Is there a bond in the 11nπ state of CH⁶⁺?

An electron in ℝ³ has H = −½Δ − 6/r_A − 1/r_B in atomic units, with A and B fixed R apart. In ξ = (r_A+r_B)/R and η = (r_B−r_A)/R, the level that becomes 11n in the united atom, 11nπ, has axial angular momentum m = 1, no node in ξ and 9 nodes in η. With its energy E(R), does W = E + 6/R have a well, or dip under its limit at infinite R?

Bounds are rounded outwards (lower ones down, upper ones up), with the well's depth rounded down.

The levels 2pπ, 3dπ, … differ only in η nodes and never cross. At large R the first 9 go to A's n = 2 to 10, so 11nπ ends at −18/121 on A, with n = 11 and parabolic numbers n₁ = 0, n₂ = 9. There W ≈ −18/121 + 5/R − 99/(4R²) − 7381/(12R³) (uncertified), which repels at long range through the charges 1 and 5 of the fragments.

With E = −2p²/R², 2r_Ar_B(H−E) is the sum of X = −∂(ξ²−1)∂ + 1/(ξ²−1) + p²(ξ²−1) − 7Rξ on ξ > 1 and Y = −∂(1−η²)∂ + 1/(1−η²) + p²(1−η²) − 5Rη on |η| < 1. X's lowest eigenvalue α and Y's tenth β grow with p and cancel at the level, so 11nπ lies above a trial energy exactly when α + β > 0 there. On Laguerre and Legendre series, X and Y are diagonal plus a sum of squares. Dropping the squares beyond a cut gives exact floors under α and β, and zeroing the coefficients beyond it gives ceilings.
An uncertified scan of the curve suggests three distances, and their energies the trial value W = −0.124993, where p² = 3R + 0.0624965R²:
R = 80, p² ≈ 639.98: α ≥ −482 and β ≥ 488, so α + β ≥ 6.
R = 90, p² ≈ 776.22: α ≤ −541.2001 and β ≤ 541.1999, so α + β ≤ −0.0002.
R = 100, p² ≈ 924.97: α ≥ −601.2798 and β ≥ 601.2804, so α + β ≥ 0.0006.
So W is under −0.124993 at 90 but above it at 80 and 100, and has a minimum between. Shorter cuts at N Laguerre and L Legendre terms show how many that takes:
N | L | W(80) ≥ | W(90) ≤ | W(100) ≥ | well? | time
2 | 30 | −0.1301612 | −0.1226171 | −0.1815201 | undecided | 10 ms
2 | 33 | −0.1251128 | −0.1249245 | −0.1299309 | undecided | 10 ms
3 | 33 | −0.1220392 | −0.1249925 | −0.1250134 | undecided | 10 ms
3 | 36 | −0.1216987 | −0.1249925 | −0.1250134 | undecided | 20 ms
4 | 39 | −0.1216767 | −0.1249934 | −0.1249922 | yes | 20 ms
5 | 42 | −0.1216765 | −0.1249934 | −0.1249921 | yes | 20 ms

Closer triples narrow it. W(86) is at least 0.00079 under W(84) and 7.5×10⁻⁷ under W(88). W(85.4) is at least 7.5×10⁻⁵ under W(85.2) and 8.9×10⁻⁸ under W(85.6). W(85.34) is at least 4.3×10⁻⁶ under W(85.32) and 9.1×10⁻⁹ under W(85.36). So a minimum lies within 0.02 of 85.34, where W ≤ −0.12499512.

Here are more enclosures along 11nπ. The kinetic energy T, and W's slope, which the virial theorem gives as −(W+T)/R from unrounded values, are uncertified.
R | E | W + 18/121 | T | slope
51 | [−0.2128, −0.2127] | [0.0536, 0.0538] | 0.154 | −0.0012
68 | [−0.2009, −0.2008] | [0.0360, 0.0362] | 0.171 | −0.00086
86 | [−0.1947623, −0.1947622] | [0.0237654, 0.0237656] | 0.125 | 4.2×10⁻⁷
104 | [−0.1826844, −0.1826843] | [0.0237682, 0.0237684] | 0.125 | 1×10⁻⁹
140 | [−0.1678514, −0.1678513] | [0.0237660, 0.0237662] | 0.125 | −7.2×10⁻⁸

The product RE falls as R grows, so a floor under E at one R also bounds W a little way inwards. But that gives away about T times the relative length of each step, and 1500 steps didn't prove a floor within the well's depth of its bottom.

So W reaches −0.12499512 or less; no floor between the points is proved here. Leaving the well outwards costs at least 3.11×10⁻⁶ hartree, as W(104) ≥ −0.12499201.